Raising a lower bound one Pauli string at a time: one N–N π bond and two lone pairs of cis-diazene with its N2–N3–H4 angle at 75°

cis-diazene (H₂N₂, SMILES [H]/N=N\[H], with its heavy atoms numbered from the left), with its N2–N3–H4 angle set to 75°. Bond lengths in Å: N2–N3 1.20. We keep 6 electrons in 7 localized RHF/cc-pVDZ orbitals, and freeze the other 10. Filled in the mean field: 1 = sp(N3), 2 = sp(N2), 3 = π(N2–N3). Empty: 4 = π*(N2–N3), 5 = outer sp(N2) + hybrid(N3), 6 = outer σ(N2–N3), 7 = outer π(N2–N3). Outer orbitals lie beyond the valence shells.

We keep only the states in which each of the orbital pairs (1, 6), (2, 5) and (3, 4) holds one up and one down electron. Orbital 7 stays empty. Each electron is then a qubit, which is 0 in the first orbital of its pair and 1 in the second. Qubits 1, 2 and 3 are the pairs' up electrons, and 4, 5 and 6 their down electrons. Leaving out states can only raise the energy, so a lower bound for these qubits is not one for the whole active space. In Pauli strings, with rounded coefficients in millihartree and without its constant or any very small terms, H is defined as the average of this sum and its image under the exchange of qubits 1 ↔ 4, 2 ↔ 5 and 3 ↔ 6:
26 X1 − 1303 Z1 + 28 X2 − 1197 Z2 − 15 X3 − 381 Z3 + 8 X1X2 − 9 X1Z2 + 2 Z1X2 − 31 Z1Z2 + 89 X1X3 + 15 X1Z3 − 2 Y1Y3 − 37 Z1X3 + 116 X1X4 − 69 X1Z4 + 25 Z1Z4 + 7 X1X5 + 12 X1Z5 + 11 Z1X5 − 14 Z1Z5 + 112 X1X6 + 26 X1Z6 − 72 Z1X6 − 7 Z1Z6 − 106 X2X3 + 8 X2Z3 + 4 Y2Y3 + 41 Z2X3 + 3 Z2Z3 + 130 X2X5 − 67 X2Z5 + 23 Z2Z5 − 125 X2X6 + 17 X2Z6 + 71 Z2X6 − 2 Z2Z6 + 169 X3X6 + 13 X3Z6 + 8 Z3Z6

E₀ is the lowest eigenvalue of this H. Its energy is linear in the moments, the expectation values of Pauli strings. As H is real, we can take the state to be real, so that strings with an odd number of Y's have moment zero. We also average the state over the exchange, so that a string and its image have the same moment. Minimizing ⟨H⟩ over all values of the moments that meet a chosen set of necessary conditions is a semidefinite program, and gives a lower bound (the moment or sum-of-squares hierarchy, or bootstrap).

The conditions that we impose are:
- Box bounds: every moment is within ±1.
- The square O†O has ⟨O†O⟩ ≥ 0 for every real combination O of the operators in a chosen basis, so that their moment matrix ⟨A†B⟩ is positive semidefinite. The basis can hold 1 and any string on one or two qubits, times i if it has an odd number of Y's. Products follow from X² = Y² = Z² = 1, XY = iZ, YZ = iX and ZX = iY. A moment enters the program when it first appears in H or in a condition, so a larger basis can bring new unknowns. So we test a candidate on the known part of its matrix, leaving out the operators whose products with it are new moments.

This H is small enough to diagonalize, so we do that first. To make a trial state, we take the main kets of the exact lowest state, and optimize and round their amplitudes. This trial state, which we don't normalize, gives an upper bound. Its kets give the qubits in order, with Z = 1 on 0 and Z = −1 on 1.
ψ = 200|000000⟩ − 39|001001⟩ − 10|010010⟩ − 8|100100⟩ + 6|001010⟩ + 6|010001⟩ − 5|001100⟩ − 5|100001⟩ + 4|011000⟩ + 4|000011⟩ − 3|101000⟩ − 3|000101⟩ + 2|101101⟩ + 2|011011⟩
Its energy is U ≈ −2930.164, and its correlation energy, counted from its first ket, is 54. By the gap we mean U minus the lower bound, and by a gain or loss a rise or fall of the lower bound. We also use E₀ to judge our progress and decide when to stop.

We start with these operators in the basis:
Basis: 1, Z1, Z2, Z3, Z4, Z5, Z6, Z1Z2, X1X3, Z1X3, X1X4, X1Z4, Z1X4, X1X6, Z1X6, X2X3, Z2X3, X2X5, X2Z5, Z2X5, X2X6, Z2X6, X3X4, X3Z4, X3X5, X3Z5, X3X6, Z4Z5, X4X6, Z4X6, X5X6, Z5X6
The bound is then −3027.8.

At each step we look for single operators or small groups that would rule out the current minimizer, and shortlist them, mainly by cheap estimates that use ψ. We try each candidate by solving again, and keep the one that raises the bound most per operator. Those that we show or work through are picked afterwards: the winner, and a sample that favours large gains and violations. Choices are made before rounding, and ties or very near ties are broken arbitrarily. Gains, losses and computed bounds follow from the rounded gaps, so a very small gain or loss shows as zero. Moments, matrix entries, weights and other diagnostics are each rounded from unrounded values, so they can disagree in the last digits, or show as zero when small. Numbers are computed in floating point unless they are called proved. Proved bounds are rounded outwards, and the windows between them come from the printed numbers, as do percentages. By the minimizer we mean the optimal moments, taken near their analytic centre if they aren't unique.

The dual solution is a certificate: it writes ⟨H⟩ as the bound plus nonnegative terms, such as weighted squares. A term's slack is its value in ψ, so the slacks add up to the gap and show where the bound, or ψ, falls short. In a tight certificate, an operator's square can therefore have a large weight only if the operator nearly annihilates ψ. A certificate's split into squares isn't unique, so squares that we quote in different places can come from different splits.

Step 1. The gap is 97.6. We try 29 candidates, and show 10.
Terms with most slack, taking at most one from each block: 26(1 + ⟨X1Z6⟩) has 26; 17(1 + ⟨X2Z6⟩) has 17; 15(1 + ⟨X1Z3⟩) has 15.
(a) The minimizer has ⟨X1Z3⟩ = −1 (0.00 in ψ; coefficient 15 in ⟨H⟩, counting every term with this moment), ⟨X2Z3⟩ = −1 (0.00 in ψ; coefficient 8 in ⟨H⟩) and ⟨X1X2⟩ = −0.77 (0.00 in ψ; coefficient 8 in ⟨H⟩). For O = iY3 − 0.9 X1X3 − 0.9 X2X3,
⟨O†O⟩ = 2.62 + 1.8⟨X1Z3⟩ + 1.8⟨X2Z3⟩ + 1.62⟨X1X2⟩ = 2.62 − 1.80 − 1.80 − 1.25 = −2.23, against 2.6 in ψ.
Adding iY3 would constrain ⟨X1Z6⟩, ⟨X2Z6⟩, ⟨X1Z3⟩, ⟨X3Z6⟩ and ⟨X2Z3⟩, whose box-bound terms have slack 26 + 17 + 15 + 13 + 8 = 79. It gains 77.2.
(b) The minimizer has ⟨X2Z6⟩ = −1 (0.00 in ψ; coefficient 17 in ⟨H⟩), ⟨Y2Y3⟩ = −1 (−0.05 in ψ; coefficient 4 in ⟨H⟩) and ⟨Z2⟩ = 0.99. For O = Z2 + iY2Z6 + 0.6 iY3Z6 − 0.6,
⟨O†O⟩ = 2.72 + 2⟨X2Z6⟩ − 1.2⟨Z2⟩ + 1.2⟨Y2Y3⟩ = 2.72 − 2.00 − 1.19 − 1.20 = −1.67, against 1.5 in ψ.
Adding iY2Z6 and iY3Z6 would bring in 17 new moments, and constrain ⟨X2Z6⟩, ⟨X3Z6⟩ and ⟨Y2Y3⟩, whose box-bound terms have slack 17 + 13 + 4 = 34. They gain 30.8, and separately they gain 17.3 and 12.1.
Gains from other candidates: X4 → 38.5; X5 → 24.4; iY6 → 77.2; iY1X6 and iZ1Y6 → 36.0; Y3Y4 → 32.8; X3Z6 → 76.6; Z3X6 → 76.6; Z4Z6 → 40.0.
We keep iY3.

In tables, O combines the new operators, and perhaps some already in the basis, so that its square has a negative average at the minimizer.

Step 2. The gap is 20.37. We try 29 candidates, and show 8.
The off-diagonal moments that lower the minimizer's energy most, relative to ψ, are ⟨X1X2⟩ = −0.61 (0.00 in ψ; coefficient 8 in ⟨H⟩), ⟨Y2Y3⟩ = −1 (−0.05 in ψ; coefficient 4 in ⟨H⟩) and ⟨X1Z6⟩ = −0.10 (0.00 in ψ; coefficient 26 in ⟨H⟩).
The minimizer has ⟨Y2Y3⟩ = −1 (−0.05 in ψ; coefficient 4 in ⟨H⟩) and ⟨Z2Z5⟩ = 0.99. For O = Z5X6 − 0.7 Z2X6 + 0.7 X5Z6,
⟨O†O⟩ = 1.98 − 1.4⟨Z2Z5⟩ + 1.4⟨Y2Y3⟩ = 1.98 − 1.39 − 1.40 = −0.81, against 0.51 in ψ.
Adding X5Z6 would bring in 13 new moments. It gains 3.92.
Other candidates:
add | O | ⟨O†O⟩ | in ψ | gain
iY2 | iY2 + 0.7 iY3 + 0.7 X2Z5 | −0.80 | 0.51 | 5.84
iY1X3 | iY1X3 + 0.7 Z3 + 0.7 X1X3 | −0.81 | 0.53 | 9.77
iY2X3 | iY2X3 − 0.7 Z3 + 0.7 X2X3 | −0.81 | 0.52 | 11.15
iX4Y6 | Z4 + 0.7 iX4Y6 − 0.7 | −0.81 | 0.53 | 3.26
iY4X6 | iY4X6 + 0.7 Z6 + 0.7 X4X6 | −0.81 | 0.53 | 8.70
iX5Y6 | Z5 − 0.7 iX5Y6 − 0.7 | −0.81 | 0.52 | 5.18
iY5X6 | iY5X6 − 0.7 Z6 + 0.7 X5X6 | −0.81 | 0.52 | 10.72
We keep iY2X3. To see why iY2X3 and X2X3 go together, note that iY2X3|000000⟩ = −X2X3|000000⟩. So this ket of ψ is annihilated by iY2X3 + X2X3. Its square averages to 0.015 in ψ, against 1.0 for iY2X3 alone. The new certificate has iY2X3 in the square of iY2X3 + X2X3 − 0.23 Z2 + 0.27 + …, with weight 191.

Step 3. The gap is 9.22. We try 30 candidates, and show 10.
Terms with most slack: the square of iY3 − 0.6 Z5 + 0.56 Z4X6 + 0.53 X3Z4 + … with weight 47 has 3.3; 2.0(1 − ⟨Y1Y3⟩) has 1.9.
(a) The minimizer has ⟨Y1Y3⟩ = 1 (0.04 in ψ; coefficient −2 in ⟨H⟩) and ⟨Z1⟩ = 0.99. For O = iY1X3 + 0.7 Z3 + 0.7 X1X3,
⟨O†O⟩ = 1.98 − 1.4⟨Y1Y3⟩ − 1.4⟨Z1⟩ = 1.98 − 1.40 − 1.39 = −0.81, against 0.53 in ψ.
Adding iY1X3 would bring in the new moments ⟨Y1Y2⟩, ⟨X1X3X4⟩ and ⟨X1X3X6⟩. It gains 5.41.
(b) The minimizer has ⟨X1Z3⟩ = −0.13 (0.00 in ψ; coefficient 15 in ⟨H⟩), ⟨X1Z3X4⟩ = −0.18 (−0.07 in ψ; coefficient 0 in ⟨H⟩), ⟨Z1⟩ = 0.993 and ⟨X1Z3Z4⟩ = 0.03. For O = Z6 − Z1Z6 + 0.2 X1X4 − 0.2 Z1X4,
⟨O†O⟩ = 2.08 − 2⟨Z1⟩ + 0.4⟨X1Z3X4⟩ − 0.4⟨X1Z3Z4⟩ + 0.4⟨X1Z3⟩ = 2.080 − 1.986 − 0.072 − 0.012 − 0.052 = −0.042, against 0.061 in ψ.
Adding Z1Z6 would bring in 14 new moments. It gains 1.99.
Gains from other candidates: iY1 → 3.61; Y3Y4 → 2.77; Z3Z4 → 2.01; iX4Y6 → 2.69; X4Z6 → 4.03; iY4X6 → 4.64; Y4Y6 → 4.01; Z4Z6 → 4.07.
We keep iY1X3. Note that iY1X3|000000⟩ = −X1X3|000000⟩. So this ket of ψ is annihilated by iY1X3 + X1X3. Its square averages to 0.010 in ψ, against 1.0 for iY1X3 alone. The new certificate has iY1X3 in the square of iY1X3 + 0.99 X1X3 − 0.17 X3Z4 − 0.13 + …, with weight 163.

If a square averages to −v at the minimizer, forcing it up to zero should raise the bound by about kv²/2, where k is its stiffness. A new operator often gains more than that, since it allows other squares too. One extra solve gives the stiffness of every square: 1/k = gᵀ(∇²Φ)⁻¹g, where g is the gradient of that average with respect to the independent moments, and Φ = −μ Σ log det is the interior-point solver's barrier, summed over the blocks and scalar inequalities, at the central path's point with μ = gap/200. These estimates can be a poor guide, so we leave them out at steps where box bounds account for much of the gap, and out of a step's table, or its set of worked examples, if that has an estimate far above the gap.

Step 4. The gap is 3.81. We try 29 candidates, and show 9.
Terms with most slack: the square of Z4 − 0.89 Z5 + 0.83 iY3 − 0.46 Z1 + … with weight 76 has 1.5.
(a) The minimizer has ⟨X1X2Z4X6⟩ = −0.36 (0.00 in ψ; coefficient 0 in ⟨H⟩), ⟨X1X2Z5X6⟩ = 0.29 (0.00 in ψ; coefficient 0 in ⟨H⟩) and ⟨Z1Z2⟩ = 0.99. For O = Z1X5 − Z2X5 + 0.6 X3X4,
⟨O†O⟩ = 2.36 − 2⟨Z1Z2⟩ + 1.2⟨X1X2Z4X6⟩ − 1.2⟨X1X2Z5X6⟩ = 2.36 − 1.98 − 0.43 − 0.35 = −0.40, against 0.38 in ψ.
Adding Z1X5 would bring in 6 new moments, and give the enlarged matrix the lowest eigenvalue −0.35, whose eigenvector's square has stiffness 1.0, which suggests a gain of 0.06. It gains 0.32.
(b) The minimizer has ⟨X1Z6⟩ = −0.14 (0.00 in ψ; coefficient 26 in ⟨H⟩), ⟨Z1⟩ = 0.99, ⟨X1Z3⟩ = 0.02 and ⟨Z3Z6⟩ = 0.99. For O = X1X3 + X3Z6 + 0.9 iY3 + 0.9 iY1X3,
⟨O†O⟩ = 3.62 + 2⟨X1Z6⟩ − 1.8⟨X1Z3⟩ − 1.8⟨Z1⟩ − 1.8⟨Z3Z6⟩ = 3.62 − 0.28 − 0.04 − 1.78 − 1.78 = −0.26, against 0.044 in ψ.
Adding X3Z6 would bring in 8 new moments, and give eigenvalue −0.11 and stiffness 680, so we expect 4.1, except that a gain can't exceed the gap. It gains 3.01.
Gains from other candidates: X1X2 and iY1X2 → 0.27; X1Z5 → 0.25; Y1Y6 → 1.74; iY2Z3 and iY2Z6 → 0.93; X2Z4 → 0.33; Z3Z4 → 0.68; Z3Z5 → 0.66.
We keep X3Z6.

Step 5. The gap is 0.799. We try 29 candidates, and show 6.
Terms with most slack: the square of X1X3 + 0.98 iY1X3 + 0.42 iY2X3 + 0.42 X2X3 + … with weight 412 has 0.29.
Off the diagonal, the energy is lowered most by ⟨X3X6⟩ = −0.375 (−0.371 in ψ; coefficient 169 in ⟨H⟩), ⟨X2Z5⟩ = 0.010 (0.000 in ψ; coefficient −67 in ⟨H⟩) and ⟨X1Z4⟩ = 0.010 (0.000 in ψ; coefficient −69 in ⟨H⟩).
add | lowest eigenvector of the enlarged matrix | eigenvalue −v | eigenvector's square in ψ | k | kv²/2 | gain
Z1X2, Z1X5 | 0.6 Z2X5 − 0.6 X2Z5 − 0.4 Z1X5 + 0.4 Z1X2 + … | −0.26 | 0.040 | 0.24 | 0.008 | 0.013
iX1Y4 | 0.6 Z1 + 0.6 iX1Y4 + 0.5 X1X4 − 0.2 X2X5 + … | −0.39 | 0.054 | 0.10 | 0.008 | 0.075
iY1X4 | 0.6 Z4 + 0.6 iY1X4 + 0.5 X1X4 − 0.2 X2X5 + … | −0.39 | 0.054 | 0.10 | 0.008 | 0.075
Y2Y5 | 0.6 Y2Y5 + 0.4 X2X5 + 0.2 Z5 − 0.7 + … | −0.29 | 0.016 | 0.20 | 0.008 | 0.006
iX3Y6 | 0.5 iX3Y6 + 0.5 Z6 − 0.4 Z1Z2 + 0.4 X3X6 + … | −0.0069 | 0.0014 | 350 | 0.008 | 0.162
iX5Y6 | 0.5 Z6 − 0.5 X5X6 − 0.5 iX5Y6 − 0.3 Z1 + … | −0.011 | 0.0045 | 270 | 0.016 | 0.080
We keep iX3Y6. Note that iX3Y6|000000⟩ = −X3X6|000000⟩. So this ket of ψ is annihilated by iX3Y6 + X3X6. Its square averages to 0.15 in ψ, against 1.0 for iX3Y6 alone. The new certificate has iX3Y6 in the square of iX3Y6 + 0.99 X3X6 + 0.24 Z6 − 0.19 Z2 + …, with weight 132, and its cross terms with iX3Y6 supply 64 of the coefficient 169 of ⟨X3X6⟩ in ⟨H⟩.

Step 6. The gap is 0.637. We try 30 candidates, and show 7.
(a) The minimizer has ⟨Y2Y5⟩ = 0.45 (0.10 in ψ; coefficient 0 in ⟨H⟩) and ⟨Z2⟩ = 0.99. For O = Z2 + 0.4 iX2Y5 − 0.9,
⟨O†O⟩ = 1.97 − 0.8⟨Y2Y5⟩ − 1.8⟨Z2⟩ = 1.970 − 0.360 − 1.782 = −0.172, against 0.10 in ψ.
Adding iX2Y5 would bring in 5 new moments, and give eigenvalue −0.27 and stiffness 0.19, so we expect 0.007. It gains 0.027.
(b) The minimizer has ⟨X1X2Z5X6⟩ = 0.23 (0.00 in ψ; coefficient 0 in ⟨H⟩), ⟨X1X2Z4X6⟩ = −0.18 (0.00 in ψ; coefficient 0 in ⟨H⟩), ⟨Z1Z2⟩ = 0.99 and ⟨X1Z2X5X6⟩ = 0.21. For O = X2Z5 − 0.9 X2Z4 − 0.3 X1X6 − 0.3 Z2X5,
⟨O†O⟩ = 1.99 − 1.8⟨Z1Z2⟩ − 0.6⟨X1X2Z5X6⟩ − 0.6⟨Y2Y5⟩ + 0.54⟨X1X2Z4X6⟩ + 0.18⟨X1Z2X5X6⟩ = 1.99 − 1.78 − 0.14 − 0.27 − 0.10 + 0.04 = −0.26, against 0.15 in ψ.
Adding X2Z4 would bring in 6 new moments, and give eigenvalue −0.20 and stiffness 0.36, so we expect 0.007. It gains 0.041.
Gains from other candidates: iY1X4 → 0.023; iY2X5 → 0.026; iY2Z5 → 0.036; iX3Y4 → 0.040; Z4X5 → 0.037.
We keep X2Z4.

With 6 operators added, the bound is −2930.760 and the gap is 0.596. We stop here, because little is left to gain in this way.

Putting every allowed operator into the basis would leave a gap of 0.405.

To see which of the first 5 choices still matter, we take each out of the final basis in turn:
operators | gain when added | loss if removed now
iY3 | 77.2 | 1.140
iY2X3 | 11.15 | 5.41
iY1X3 | 5.41 | 6.06
X3Z6 | 3.01 | 2.067
iX3Y6 | 0.162 | 0.194

The sum-of-squares certificate for the conditions that we chose, rounded to rational numbers and verified in exact arithmetic, proves E₀ ≥ −2930.761. These are some of its main squares:
weight | operator | slack
543 | X1X3 + 0.99 iY1X3 + 0.09 X3X4 + 0.08 X3X6 + … | 0.21
311 | X2X3 + 0.99 iY2X3 − 0.11 X3X6 + 0.1 X3X5 + … | 0.13
166 | X3X6 + 0.96 iX3Y6 − 0.19 Z2 + 0.31 + … | 0.10
126 | Z5 + 0.14 Z2 − 0.13 X2X5 − 1.06 + … | 0.05
108 | Z2 + 0.15 Z6 − 0.11 X2X5 − 1.29 + … | 0.05
46 | Z1 + 0.33 Z4 − 0.22 Z6 − 1.22 + … | 0.02
Note that X1X3|000000⟩ = −iY1X3|000000⟩. So this ket of ψ is annihilated by X1X3 + iY1X3. Its square averages to 0.010 in ψ, against 1.0 for X1X3 alone.

With the trial state, we have proved −2930.761 ≤ E₀ ≤ −2930.164, a window of 0.597, or 1.1% of ψ's correlation energy. Our earlier diagonalization gave E₀ ≈ −2930.569, so the lower bound is off by 0.192 and the upper by 0.405.